Two electrons on a 3-sphere, between two solvable couplings

Two electrons on the surface of a 3-sphere in ℝ⁴ have H = −½(∇₁² + ∇₂²) + V, with V = 5/r along the chord r, for unit radius. For a radius of 5 bohr the energy is E/25 hartree. E is the lowest level of symmetry ³D°, whose states are functions of r times (x₁y₂ − x₂y₁)(z₁ + z₂) + (x₁z₂ − x₂z₁)(y₁ + y₂).

Bounds are rounded outwards (lower ones down, upper ones up), and λ's fraction of the way between the solvable couplings is rounded down. Relative errors come from the printed numbers.

Write the state as f(r) times the free state with orbital momenta 1 and 2. On f, H = 11/2 + K + V, and means ⟨…⟩ have the weight r⁴(4 − r²)^(5/2) on [0, 2]. Here Krᵏ = ¼k(k + 10) rᵏ − k(k + 3) rᵏ⁻². With V = λ/r and ε = E − 11/2, f = Σcₖrᵏ needs k(k + 3)cₖ = λcₖ₋₁ + [¼(k − 2)(k + 8) − ε]cₖ₋₂, with c₀ = 1.

To end at degree 1 the series needs ε = 11/4, and then c₁ = (1/4)λ and c₂ = −11/40 + (1/40)λ². The largest zero of c₂, λ² = 11, λ ≈ 3.31662, gives the nodeless ground state f ≈ 1 + 0.8292r.

To end at degree 2 the series needs ε = 6, and then c₁ = (1/4)λ, c₂ = −3/5 + (1/40)λ² and c₃ = −(113/1440)λ + (1/720)λ³. The largest zero of c₃, λ² = 113/2, λ ≈ 7.51665, gives likewise f ≈ 1 + 1.879r + 0.8125r².

ε(λ) is concave, being a minimum of linear functions, and λ = 5 lies at least 0.40080 of the way from 3.31662 to 7.51665, so ε ≥ 11/4 + 0.40080 × 13/4 ≥ 4.052. The two exact states, used as trial states, give the tangents 11/4 + 1.68338 × 0.80054 ≤ 4.098 and 6 − 2.51665 × 0.75092 ≤ 4.111, whose slopes are their means of 1/r.

At λ = 5 itself, take ε = 3.75, the best from a scan, and stop at degree 2, working with exact coefficients and rounding only for display:
f ≈ 1 + 1.25r + 0.25r²
(K + V − 3.75)f ≈ 0.5625r².
Both are positive, so Barta gives ε ≥ 3.75.
With 6.25 and degree 1:
f ≈ 1 + 1.25r
(K + V − 6.25)f ≈ −4.375r.
Their signs differ everywhere, so the mean energy is lower and ε ≤ 6.25.

⟨Krᵏ⟩ = 0 and ⟨r⟩ = μ = (8192/2079)/π ≈ 1.254254 give ⟨r²⟩ = 5/3, ⟨r³⟩ = (24/13)μ and ⟨r⁴⟩ = 10/3. So Barta's unrounded f has ⟨f²⟩ ≈ 9.2287, mean 3.75 + 0.328797 and variance 0.006176. The series ends at degree 3 with one change of sign at λ ≈ 4.056, where the second level is therefore at least 39/4, and it rises with λ, so Temple subtracts 0.006176/(39/4 − 4.078797).

Against the estimate ε ≈ 4.07785712 from 14 powers:
method | ε | relative error
chord | ≥ 4.052 | 0.63%
series of degree 2 | ≥ 3.75 | 8.0%
Temple | ≥ 4.07770 | 0.0039%
better tangent | ≤ 4.098 | 0.49%
series of degree 1 | ≤ 6.25 | 53%
mean of Barta's f | ≤ 4.07880 | 0.023%
Hence 9.57770 ≤ E ≤ 9.57880.